A renormalized lower bound for a spin-½ chain with XYY and ZX terms

Each site n ∈ ℤ has a spin ½, with Pauli matrices Xₙ, Yₙ, Zₙ, and

H = Σₙ [XₙYₙ₊₁Yₙ₊₂ − ZₙXₙ₊₁].

Bound the ground-state energy per site, e, by consistent marginals that a matrix-product tensor compresses.

Bounds are rounded outwards (lower ones down, upper ones up). Gaps come from the printed numbers.

Take the matrix-product state with A(↑) = [[−4, 5], [−5, −3]] and A(↓) = [[8, 2], [−2, −3]]. On the entries 11, 12, 22 of a symmetric M, its transfer map M → ΣAMAᵀ is [[80, −8, 29], [4, −41, −21], [29, 42, 18]], with leading eigenvalue 91.23. Contracting with the left and right fixed points [[0.725, 0.022], [0.022, 0.275]] and [[0.725, −0.022], [−0.022, 0.275]] (shown rounded) gives ⟨XₙYₙ₊₁Yₙ₊₂⟩ = −0.4452 and ⟨ZₙXₙ₊₁⟩ = 0.5515, so e ≤ −0.996. Bond dimension χ = 48 gives e ≤ −1.077. The best product state found has −0.538, which puts the correlation energy at about 0.539. Gaps to −1.077, in brackets below, are fractions of that.

Minimizing the energy over density matrices of a window whose left and right marginals agree gives e ≥ −1.708 on 3 sites (117%), −1.334 on 4 (48%), −1.175 on 5 (18%), −1.143 on 6 (12%) and −1.128 on 7 (9.5%), the last in 2 s.

Beyond six sites, keep only ω = (1⊗W⊗1)ρ(1⊗W⊗1)ᵀ, of side 4χ², where W sends the inner spins to the product of their matrices: ↑↑ → [[−9, −35], [35, −16]], ↑↓ → [[−42, −23], [−34, −1]], ↓↑ → [[−42, 34], [23, −1]], ↓↓ → [[60, 10], [−10, 5]], and so on. If R and L multiply in one more spin's matrix on the right and on the left, the next length's ω′ ⪰ 0 has tr_right ω′ = (1⊗R)ω(1⊗R)ᵀ and tr_left ω′ = (L⊗1)ω(L⊗1)ᵀ. The true state meets all these conditions whatever the tensor, so each entry below is a lower bound on e. A column ends when it stalls, closes the gap or grows costly.

sites | side of ρ | the tensor above | a χ = 3 tensor with energy −1.022 | a χ = 4 tensor with energy −1.037
8 | 256 | −1.143 (12%), 0.2 s | −1.135 (11%), 0.5 s | −1.110 (6.1%), 3 s
12 | 4096 | −1.143 (12%), 0.2 s | −1.133 (10%), 1 s | −1.106 (5.4%), 11 s
16 | 65536 | not run | −1.133 (10%), 2 s | −1.105 (5.2%), 20 s

Compression leaves a gap of 0.028 at best in this table, 1.8 times smaller than the 0.051 of seven full sites. A random χ = 2 tensor gives −1.142 (12%) on 12 sites, which beats the tensor above there. Altogether −1.105 ≤ e ≤ −1.077. The lower bound comes from the table's entry for 16 sites and χ = 4, and the upper from the state with χ = 48, by separate certificates that are not printed.

uncertified mean | optimum on 16 sites, χ = 4 | a trial state of large χ
XₙYₙ₊₁Yₙ₊₂ | −0.4963 | −0.4726
ZₙXₙ₊₁ | 0.6085 | 0.6047